Sums of squares for a spin-½ chain with XX, XZ and ZX terms

Each site n ∈ ℤ has a spin ½, with Pauli matrices Xₙ, Yₙ, Zₙ, and

H = Σₙ [XₙXₙ₊₁ + 0.5 (XₙZₙ₊₁ + ZₙXₙ₊₁)].

Bound the ground-state energy per site, e, by writing H as a constant plus squares.

Bounds are rounded outwards (lower ones down, upper ones up). Gaps come from the printed numbers.

Term by term, e ≥ −2. Anticommuting terms do better, with a term shared among its translates where that helps: (0.25X₁Z₂ + 0.25X₂Z₃)² = 0.125 and (X₁X₂ + 0.25Z₁X₂ + 0.25Z₂X₃)² = 1.125, so e ≥ −√0.125 − √1.125 ≥ −1.415.

A square A†A has a nonnegative mean, and a Pauli string's lies in [−1, 1]. Write ≃ for equality once summed over translates.
A = 5 + 2X₁Z₂ + 4X₂X₃ + 2X₂Z₃ has A†A = 49 + 20X₁Z₂ + 40X₂X₃ + 20X₂Z₃ ≃ 49 + 40X₁X₂ + 40X₁Z₂.
B = 5 + 4X₁X₂ + 2Z₁X₂ + 2Z₂X₃ has B†B = 49 + 40X₁X₂ + 20Z₁X₂ + 20Z₂X₃ ≃ 49 + 40X₁X₂ + 40Z₁X₂.
The summand of H is then ≃ 0.0125 A†A + 0.0125 B†B − 1.225, so e ≥ −1.225.

Matrix-product states of bond dimension χ give e ≤ −1.215990 (χ = 2) and −1.216006 (χ = 4 to 32). From its unrounded means, the best has ⟨A†A⟩ = 0.36 and ⟨B†B⟩ = 0.36. With their weights these contribute 0.00450 + 0.00450 = 0.00900, which up to rounding is its excess over −1.225. The best product state found has −1.207107, which puts the correlation energy at about 0.008899. Gaps to −1.216006 below are fractions of that.

A semidefinite program finds the best squares built from all strings, of limited length, in a window of sites, with leftover terms of H bounded by their size:

most factors | most sites spanned | window | strings | e ≥ | gap | time
1 | 1 | 4 | 13 | −1.415 | 22× | 0.02 s
1 | 1 | 12 | 37 | −1.415 | 22× | 0.02 s
2 | 2 | 4 | 40 | −1.2248 | 99% | 0.02 s
2 | 2 | 10 | 112 | −1.2191 | 35% | 0.1 s
2 | 3 | 6 | 100 | −1.2192 | 36% | 0.1 s
3 | 3 | 4 | 112 | −1.2248 | 99% | 0.06 s
3 | 3 | 6 | 208 | −1.21677 | 8.6% | 0.5 s
2 | 3 | 10 | 184 | −1.2186 | 29% | 0.7 s
3 | 3 | 8 | 304 | −1.216088 | 0.92% | 3 s
3 | 4 | 6 | 397 | −1.21677 | 8.6% | 2 s

So −1.216088 ≤ e ≤ −1.216006. The lower bound comes from the row (3, 3, 8), by a separate certificate that is not printed.

uncertified mean | best row's optimum | trial state
XₙXₙ₊₁ | −0.834 | −0.835
XₙZₙ₊₁ | −0.382 | −0.381
ZₙXₙ₊₁ | −0.382 | −0.381